Heisenberg octahedron of six spins with a staggered mode

With Pauli matrices X, Y, Z, and no cut-off on the quanta, whose energy is the unit,
H = h + a†a + gV(a + a†), g = 0.4,
h = 0.25(X₁X₂ + Y₁Y₂ + Z₁Z₂ + X₁X₃ + Y₁Y₃ + Z₁Z₃ + X₁X₄ + Y₁Y₄ + Z₁Z₄ + X₁X₅ + Y₁Y₅ + Z₁Z₅ + X₂X₃ + Y₂Y₃ + Z₂Z₃ + X₂X₄ + Y₂Y₄ + Z₂Z₄ + X₂X₆ + Y₂Y₆ + Z₂Z₆ + X₃X₅ + Y₃Y₅ + Z₃Z₅ + X₃X₆ + Y₃Y₆ + Z₃Z₆ + X₄X₅ + Y₄Y₅ + Z₄Z₅ + X₄X₆ + Y₄Y₆ + Z₄Z₆ + X₅X₆ + Y₅Y₆ + Z₅Z₆),
V = Z₁ − Z₂ − Z₃ − Z₄ − Z₅ + Z₆.
Enclose the lowest energy E.

Bounds, which may include a small safety margin, are rounded outwards (lower ones down, upper ones up). Gaps come from the printed numbers.

h has the lowest level −3.000. With |A|² = A†A, dropping |a + gV|² leaves h − 0.16V² ≥ −7.046, where
V² = 6 − 2(Z₁Z₂ + Z₁Z₃ + Z₁Z₄ + Z₁Z₅ − Z₁Z₆ − Z₂Z₃ − Z₂Z₄ − Z₂Z₅ + Z₂Z₆ − Z₃Z₄ − Z₃Z₅ + Z₃Z₆ − Z₄Z₅ + Z₄Z₆ + Z₅Z₆).
The bound ignores the commutators
C = [h, V] = i(X₁Y₂ − Y₁X₂ + X₁Y₃ − Y₁X₃ + X₁Y₄ − Y₁X₄ + X₁Y₅ − Y₁X₅ − X₂Y₆ + Y₂X₆ − X₃Y₆ + Y₃X₆ − X₄Y₆ + Y₄X₆ − X₅Y₆ + Y₅X₆),
D = [V, C] = −4(X₁X₂ + Y₁Y₂ + X₁X₃ + Y₁Y₃ + X₁X₄ + Y₁Y₄ + X₁X₅ + Y₁Y₅ + X₂X₆ + Y₂Y₆ + X₃X₆ + Y₃Y₆ + X₄X₆ + Y₄Y₆ + X₅X₆ + Y₅Y₆),
C†C = 16 − 2(Z₁Z₂ + Z₁Z₃ + Z₁Z₄ + Z₁Z₅ + Z₂Z₆ + Z₃Z₆ + Z₄Z₆ + Z₅Z₆) + 8(X₁X₆ + Y₁Y₆) + 4(X₂X₃ + Y₂Y₃ + X₂X₄ + Y₂Y₄ + X₂X₅ + Y₂Y₅ + X₃X₄ + Y₃Y₄ + X₃X₅ + Y₃Y₅ + X₄X₅ + Y₄Y₅) − 2(X₁X₂Y₃Y₆ + X₁Y₂X₃Y₆ + Y₁X₂Y₃X₆ + Y₁Y₂X₃X₆ + X₁X₂Y₄Y₆ + X₁Y₂X₄Y₆ + Y₁X₂Y₄X₆ + Y₁Y₂X₄X₆ + X₁X₂Y₅Y₆ + X₁Y₂X₅Y₆ + Y₁X₂Y₅X₆ + Y₁Y₂X₅X₆ + X₁X₃Y₄Y₆ + X₁Y₃X₄Y₆ + Y₁X₃Y₄X₆ + Y₁Y₃X₄X₆ + X₁X₃Y₅Y₆ + X₁Y₃X₅Y₆ + Y₁X₃Y₅X₆ + Y₁Y₃X₅X₆ + X₁X₄Y₅Y₆ + X₁Y₄X₅Y₆ + Y₁X₄Y₅X₆ + Y₁Y₄X₅X₆) + 4(X₁Y₂Y₃X₆ + Y₁X₂X₃Y₆ + X₁Y₂Y₄X₆ + Y₁X₂X₄Y₆ + X₁Y₂Y₅X₆ + Y₁X₂X₅Y₆ + X₁Y₃Y₄X₆ + Y₁X₃X₄Y₆ + X₁Y₃Y₅X₆ + Y₁X₃X₅Y₆ + X₁Y₄Y₅X₆ + Y₁X₄X₅Y₆).

Eigenstates have ⟨[H, Va]⟩ = ⟨(C − V)a − gV²⟩ = 0. Adding cg times this and its adjoint turns the square into |a + g(1 − c)V − gcC|², and leaves h − g²[(1 + c²)V² − c(1 − c)D + c²C†C]. Its lowest level, a lower bound on E for any c, is at least −7.022 at c = 0.02, −7.014 at 0.03, −7.006 at 0.05, −7.035 at 0.1 and −7.132 at 0.15 (near the best of eleven values tried, 20 ms in all). For c = 0.05 the operator is
h − 0.1604V² + 0.0076D − 0.0004C†C.

The adiabatic bound works with the coordinate q = (a + a†)/2 instead. The zero-point energy of an oscillator of frequency κ gives a†a ≥ (1 − κ²)q² − (1 − κ)/2, and what is left can be minimized at each q. The lowest level of h + 0.8qV is concave in q, so it lies above its chords, and its slope is at most 4.8 in size. At q = 0, ±0.4, …, ±2.8 it is at least −3.001, −3.703, −5.275, −7.101, −8.96, −10.838, −12.726, −14.622. With κ = 0.05 the worst piece is −1.398 − 4.72q + 0.9975q² − 0.475, at q ≈ 2.366, so E ≥ −7.457. A finer and wider grid gives −7.457 at κ = 0.05, and a coherent state at q = 2.4 gives E ≤ −6.965.

Ritz gives −3.693 with 1 quantum, −4.536 with 2, −5.760 with 4, −6.737 with 8 and −6.97207 with 16. From below, E ≥ x if every 64×64 pivot Fₙ = h + n − x − (n + 1)g²VFₙ₊₁⁻¹V is positive, where a completed square shows Fₙ ≥ n/2 for large n. With that and Ritz at 42 quanta, E is in [−6.9726959, −6.9726958] (0.2 s). Relative to the shift from h's level (≈ 3.97) the gaps are 1.8% (square), 0.84% (commutator) and 12% (adiabatic).

uncertified means | h | V² | D | C†C
lowest level at c = 0 | −1.50 | 34.68 | 9.27 | 30.36
at c = 0.05 | −1.44 | 35.00 | 8.07 | 30.85
Ritz state, with ⟨a†a⟩ ≈ 5.6 | −1.38 | 35.26 | 6.82 | 31.87

As g varies, with the lower bounds on the left:
g | square | commutator (c) | adiabatic (κ) | E | coherent state
0.1 | −3.109 | −3.083 (0.25) | −3.109 (0.8) | [−3.056, −3.055] | −2.999
0.2 | −3.455 | −3.360 (0.25) | −3.470 (0.35) | [−3.262, −3.261] | −3.091
0.3 | −4.663 | −4.616 (0.1) | −5.039 (0.1) | [−4.570, −4.569] | −4.556
0.4 | −7.046 | −7.006 (0.05) | −7.457 (0.05) | [−6.973, −6.972] | −6.965
0.6 | −14.109 | −14.085 (0.03) | −14.564 (0) | [−14.066, −14.065] | −14.056
0.8 | −24.130 | −24.115 (0.02) | −24.602 (0) | [−24.102, −24.101] | −24.099